The Neumann gap of a polyomino of 15 squares

· · A · B ·
· · C D E F
G H I J · ·
· K · · · ·
L M N · · ·
· O · · · ·

With ∂ψ/∂n = 0 on the boundary of these 15 unit squares, the continuum −∇² has λ₁ = 0. Bound λ₂. Where is its eigenfunction steepest?

Bounds are rounded outwards (lower ones down, upper ones up). Widths come from the printed bounds.

Let m be the mean of ψ on a square. Over adjacent pairs, Σ(m − m′)² ≤ ∫|∇ψ|², and the variance within the squares is at most ∫|∇ψ|²/π². Adding the variances between and within them gives 1/λ₂ ≤ 1/a + 1/π², where a is the gap of the squares' graph Laplacian.

Dropping DJ leaves a tree. Join every pair of squares by its path. By Cauchy–Schwarz, 15/a is at most the largest total length of the paths through one link.

link | smaller side | sizes | each side's summed distances to it | total length
HI | GHKLMNO | 7, 8 | 13, 17 | 7×8 + 8×13 + 7×17 = 279
CI | ABCDEF | 6, 9 | 10, 21 | 6×9 + 9×10 + 6×21 = 270
HK | KLMNO | 5, 10 | 7, 26 | 5×10 + 10×7 + 5×26 = 250
CD | BDEF | 4, 11 | 5, 31 | 4×11 + 11×5 + 4×31 = 223
KM | LMNO | 4, 11 | 3, 36 | 4×11 + 11×3 + 4×36 = 221
DE | BEF | 3, 12 | 2, 42 | 3×12 + 12×2 + 3×42 = 186
BE | B | 1, 14 | 0, 55 | 14 + 55 = 69
EF | F | 1, 14 | 0, 55 | 14 + 55 = 69
LM | L | 1, 14 | 0, 49 | 14 + 49 = 63
MN | N | 1, 14 | 0, 49 | 14 + 49 = 63
MO | O | 1, 14 | 0, 49 | 14 + 49 = 63
AC | A | 1, 14 | 0, 39 | 14 + 39 = 53
GH | G | 1, 14 | 0, 37 | 14 + 37 = 51
IJ | J | 1, 14 | 0, 36 | 14 + 36 = 50

So a ≥ 5/93 and λ₂ ≥ 0.0534. The full Laplacian has the diagonal (1, 1, 3, 3, 3, 1, 1, 3, 3, 2, 2, 1, 4, 1, 1). With 0.0875 taken off it, the pivots are 0.913, 0.913, 1.82, 2.36, 1.39, 0.195, 0.913, 1.82, 1.50, −0.746, 1.60, 0.913, 2.19, 0.456, 0.00054. Only J's is negative, so a > 0.0875 and λ₂ ≥ 0.0867. From above, try a bilinear ψ with these corner values:

  ·   · −10 −10 −18 −18   ·
  ·   ·  −9 −10 −16 −18 −19
  6   5  −3  −8 −13 −18 −19
  6   7   4  −7 −10   ·   ·
 19  16  16  20   ·   ·   ·
 19  20  20  19   ·   ·   ·
  ·  21  21   ·   ·   ·   ·

Summed from A to O, ∫|∇ψ|² = (4 + 16 + 166 + 220 + 96 + 6 + 10 + 328 + 516 + 124 + 684 + 46 + 96 + 52 + 6)/6 = 395, ∫ψ² = (3424 + 11032 + 2104 + 5080 + 9552 + 12324 + 1300 + 538 + 690 + 3310 + 4500 + 12340 + 11712 + 12676 + 15132)/36 = 5873/2 and ∫ψ = 3/2. Without its mean, ψ gives λ₂ ≤ 0.135. On triangles of diameter h, Crouzeix–Raviart elements with Liu's correction, and conforming linear ones, give these lower and upper bounds:

h | edges | lower | upper | width/upper | time
1 | 105 | 0.100 | 0.137 | 27% | 10 ms
1/2 | 390 | 0.109 | 0.125 | 13% | 20 ms
1/4 | 1500 | 0.1134 | 0.1193 | 4.9% | 40 ms
1/8 | 5880 | 0.1150 | 0.1175 | 2.1% | 0.2 s (also bounding λ₃ to λ₆)

As the last mesh also gives λ₃ ≥ 0.394, the level is simple. An accurate trial state spends these percentages of its kinetic energy in each square, uncertified (rounding makes the sum 99%):

 ·  · <1  ·  1  ·
 ·  ·  7  7  5 <1
<1 17 20  5  ·  ·
 · 28  ·  ·  ·  ·
 1  6  1  ·  ·  ·
 ·  1  ·  ·  ·  ·

H, I and K take 65% of it, on 20% of the area.